Two electrons in an elliptic quantum dot in a magnetic field

Two electrons in a trap with frequencies 1 and 1.5, and a magnetic field of cyclotron frequency 0.5, have the relative Hamiltonian H = p² + ¼[1.0625x² + 2.3125y²] − 0.25L + λ/r on ℝ², in oscillator units, with λ = 6 and L the angular momentum. E₁ ≤ E₂ ≤ … are its singlet levels that are even under inversion.

Bounds, including ρ, are rounded outwards (lower ones down, upper ones up), and the starting bound on E₁₁ is lowered by a further 0.001. Gaps come from the printed numbers.

At λ = 0 the modes have frequencies ½[√(2.5² + 0.5²) ∓ √(0.5² + 0.5²)], so the levels 0.9212(i + ½) + 1.6283(j + ½), with i + j even, begin with 1.2748 at (0, 0), 3.1172 at (2, 0), 3.8243 at (1, 1), 4.5314 at (0, 2), 4.9596 at (4, 0), 5.6667 at (3, 1), 6.3738 at (2, 2), 6.8020 at (6, 0), 7.0809 at (1, 3), 7.5091 at (5, 1) and 7.7880 at (0, 4). The tangent 6/r ≥ 9/2.32 − 3r²/2.32³ takes 0.9610 off each squared trap frequency, leaving modes 0.1804 and 1.2432. So E₁ ≥ 4.591 from 3.8793 + 0.5 × 0.1804 + 0.5 × 1.2432 and E₂ ≥ 4.951 from 3.8793 + 2.5 × 0.1804 + 0.5 × 1.2432.

Trial functions are rᵏ exp(ilθ) exp(−0.325r²), with θ the angle from the x axis and |l| ≤ k ≤ D, where the two lowest powers of l = 0 enter only as 1 + λr to keep ⟨H²⟩ finite. H sends rᵏ to (l² − k²)rᵏ⁻² + λrᵏ⁻¹ + (1.3k + 1.3 − 0.25l)rᵏ + (0.155625 − 0.3125 cos²θ)rᵏ⁺², and between l = −2, 0 and 2, cos²θ has diagonal 1/2, 1/2, 1/2 and couplings 1/4 and 1/4.

Levels rise with λ, and if Eₙ₊₁ ≥ ρ, a state with mean η < ρ and variance σ² proves Eₙ ≥ η − σ²/(ρ − η). So start from E₁₁ ≥ 7.786, and raise λ while the Ritz value of E₁₀ (D = 28) stays under that.
λ | Ritz values just below η | η − σ²/(ρ − η) | from here on
0.5 | 5.96, 6.61, 6.99, 7.37 | 7.7439 − (2.2×10⁻¹⁵)/(7.786 − 7.7439) | E₁₀ ≥ 7.743
1.1 | 5.47, 6.30, 6.89, 7.20 | 7.6768 − (4.4×10⁻¹⁶)/(7.743 − 7.6768) | E₉ ≥ 7.676
2.3 | 5.85, 6.07, 6.97, 7.42 | 7.62302 − (1.90×10⁻¹⁴)/(7.676 − 7.62302) | E₈ ≥ 7.623
2.6 | 5.43, 5.98, 6.22, 7.13 | 7.5509 − (7.4×10⁻¹⁸)/(7.623 − 7.5509) | E₇ ≥ 7.55
3.3 | 4.95, 5.78, 6.28, 6.56 | 7.4833 − (4.9×10⁻¹⁶)/(7.55 − 7.4833) | E₆ ≥ 7.483
5.3 | 5.04, 5.92, 6.72, 7.07 | 7.4620 − (5.3×10⁻¹⁷)/(7.483 − 7.4620) | E₅ ≥ 7.461
6 | 5.36, 6.24, 7.03 | 7.3474 − (4.2×10⁻¹⁶)/(7.461 − 7.3474) | E₄ ≥ 7.347

At λ = 6, take ρ = 7.347. On the lowest three Ritz vectors, each negative eigenvalue μ of H − ρ against (H − ρ)² gives one of Lehmann's lower bounds ρ + 1/μ, from E₃ down. E₁'s gap is relative to its Coulomb shift 4.09.
D | functions | E₃ | E₂ | E₁ | σ² for E₁ | gap | time
4 | 12 | [6.20, 7.12] | [5.72, 6.31] | [5.22, 5.38] | 0.084 | 3.9% | 9 ms
6 | 24 | [6.85, 7.04] | [6.219, 6.248] | [5.3581, 5.3615] | 0.0058 | 0.083% | 20 ms
8 | 40 | [7.009, 7.028] | [6.2392, 6.2413] | [5.36039, 5.36054] | 0.00028 | 0.0037% | 20 ms
12 | 84 | [7.026598, 7.026664] | [6.2409167, 6.2409221] | [5.36050073, 5.36050093] | 3.8×10⁻⁷ | 4.9×10⁻⁶% | 40 ms
16 | 144 | [7.02666135, 7.02666147] | [6.240921475, 6.240921483] | [5.360500892, 5.360500893] | 3.5×10⁻¹⁰ | 2.4×10⁻⁸% | 0.097 s
Neither 3.1172 nor 4.951 could have served as Temple's ρ for E₁. E₁'s trial state has weights 0.0013, 0.0486, 0.6441, 0.2799, 0.0248, 0.0012 in l = −4, −2, 0, 2, 4, 6, and under 0.0001 in each other l.